Grand potential of free fermions on the Union Jack lattice at T = 1

The infinite Union Jack lattice has sites A and B in each cell (r₁,r₂). The bonds are A–A(1,0), A–A(0,1), A–B, A–B(−1,0), A–B(0,−1), A–B(−1,−1) and their translates, where a bare letter means cell 0. Spinless fermions hop with the one-particle matrix h, whose elements are −1 on every bond, with site energies −1 measured from the chemical potential. With Boltzmann's constant 1, bound W = −1/2 − T ln 2 − Ω, where Ω is the grand potential per site.

Bounds are rounded outwards (lower ones down, upper ones up), and the gaps between them come from the printed numbers. The factor by which the site weights grow is rounded up to a multiple of 1/2.

Over h's eigenvalues ε, Ω = ⟨ε⟩/2 − T⟨ln 2cosh(ε/2T)⟩. So W is the mean of g(x) = ln cosh((1/2)√x) over the spectrum of x = h². As a sum of T ln(1 + x/ν²) over Matsubara frequencies ν, g has derivatives of alternating sign. The absolute entries of h map the site weights (3, 2) to (23, 14), at most 8 times as much, so x ≤ 64.

Summing the squares in a row of hᵏ gives the diagonal of h²ᵏ.
At A, h²: 9×1² = 9; h⁴: 9² + 8×4² + 4×3² + 12×1² = 257; h⁶: 41² + 4×30² + 4×24² + 4×17² + 8×9² + 4×7² + 8×5² + 4×3² + 12×1² = 9833; h⁸: 257² + 4×178² + 4×142² + 4×132² + 12×68² + 8×42² + 4×30² + 8×14² + 4×13² + 4×10² + 8×7² + 8×5² + 12×1² = 419585.
At B, h²: 5×1² = 5; h⁴: 5² + 4×4² + 4×2² + 12×1² = 117; h⁶: 4×24² + 21² + 4×12² + 8×9² + 4×7² + 4×3² + 4×2² + 16×1² = 4233; h⁸: 4×142² + 117² + 4×78² + 8×68² + 4×52² + 4×30² + 4×22² + 16×14² + 8×5² + 4×3² + 4×2² + 16×1² = 175429.

For k = 0, 1, …, the moments mₖ = ⟨xᵏ⟩ begin 1, 7, 187, 7033, 297507, 13381197, 625584565, 30042164831. The means of (64 − x)xᵏ begin 57, 261, 4935, 152605, 5659251, 230812043.

A Gauss, Radau or Lobatto rule replaces the spectrum by a few weighted nodes with the same moments up to order K, fixing none, one or both ends of x's range as nodes. The others are the roots of a polynomial that is orthogonal under the weight which vanishes at those ends. The rule integrates a Hermite interpolant of g, whose remainder has one sign, so rules with a node at 0 give lower bounds and the others upper bounds.
K = 1: Lobatto gives (57/64) g(0) + (7/64) g(64), so W ≥ 0.361.
   Gauss gives g(7), so W ≤ 0.699.
K = 2: Radau gives (138/187) g(0) + (49/187) g(187/7), so W ≥ 0.497.
   Radau gives 0.9593 g(87/19) + (46/1129) g(64) ≈ 0.468 + 0.135, so W ≤ 0.603.
K = 3: Lobatto gives 0.67494 g(0) + 0.30612 g(1645/87) + 0.018935 g(64) ≈ 0 + 0.4573 + 0.0626, so W ≥ 0.519.
   Gauss, from the roots of 23x² − 954x + 2377, gives 0.880025 g(2.6625) + 0.119975 g(38.816) ≈ 0.26520 + 0.29081, so W ≤ 0.557.
K = 4: Radau, from the roots of 7131x² − 383689x + 3085360, gives 0.5617 g(0) + 0.35957 g(9.8413) + 0.07873 g(43.96) ≈ 0 + 0.3300 + 0.2065, so W ≥ 0.536.
   Radau, from the roots of 35529x² − 1235075x + 2579280, gives 0.8513 g(2.232) + 0.14032 g(32.531) + 0.008365 g(64) ≈ 0.2182 + 0.3034 + 0.0277, so W ≤ 0.550.
K = 5: Lobatto, from the roots of x² − 46.78042x + 299.8329, gives 0.5115 g(0) + 0.388343 g(7.66542) + 0.095854 g(39.115) + 0.004279 g(64) ≈ 0 + 0.29205 + 0.23349 + 0.01415, so W ≥ 0.5396.
   Gauss, from the roots of 866517x³ − 60994941x² + 971012084x − 1485244682, gives 0.79821 g(1.7085) + 0.1496279 g(21.07206) + 0.05216 g(47.61) ≈ 0.15956 + 0.24122 + 0.14385, so W ≤ 0.5447.

Gaps are relative to the last row's midpoint, W ≈ 0.543, and some odd K are skipped.
K | W ≥ | W ≤ | gap/W
6 | 0.5420 | 0.5439 | 0.35%
7 | 0.54243 | 0.54317 | 0.14%
8 | 0.54276 | 0.54305 | 0.053%
10 | 0.542881 | 0.542925 | 0.0081%
12 | 0.5428990 | 0.5429064 | 0.0014%
14 | 0.5429017 | 0.5429031 | 0.00026%
15 | 0.54290199 | 0.54290251 | 9.6×10⁻⁵%
These rules and 20 exact moments took 0.09 s. The high-temperature series begins 7/8 − 187/192 + 7033/2880 − 240839/30720 ≈ −5.497, with growing terms. Over a range of T, K = 8 gives:
T | W ≥ | W ≤
4 | 0.205525 | 0.205526
2 | 0.359349 | 0.359350
1 | 0.54276 | 0.54305
1/2 | 0.7084 | 0.7160
1/4 | 0.819 | 0.854

Now reverse the hopping's sign on the bonds A–B and A–B(0,−1) and their translates.
At A, h²: 9×1² = 9; h⁴: 9² + 2×4² + 4×2² + 16×1² = 145; h⁶: 25² + 2×22² + 4×14² + 2×10² + 2×7² + 4×5² + 4×3² + 30×1² = 2841.
At B, h²: 5×1² = 5; h⁴: 5² + 8×2² + 12×1² = 69; h⁶: 4×14² + 13² + 2×8² + 4×5² + 2×4² + 4×3² + 4×2² + 24×1² = 1289.
The moments become 1, 7, 107, 2065, 43811, 972917, …, first differing at m₂. With the same K for both models, it takes K = 3 to prove that this lowers Ω, by W ≥ 0.594 against the old bound, W ≤ 0.557.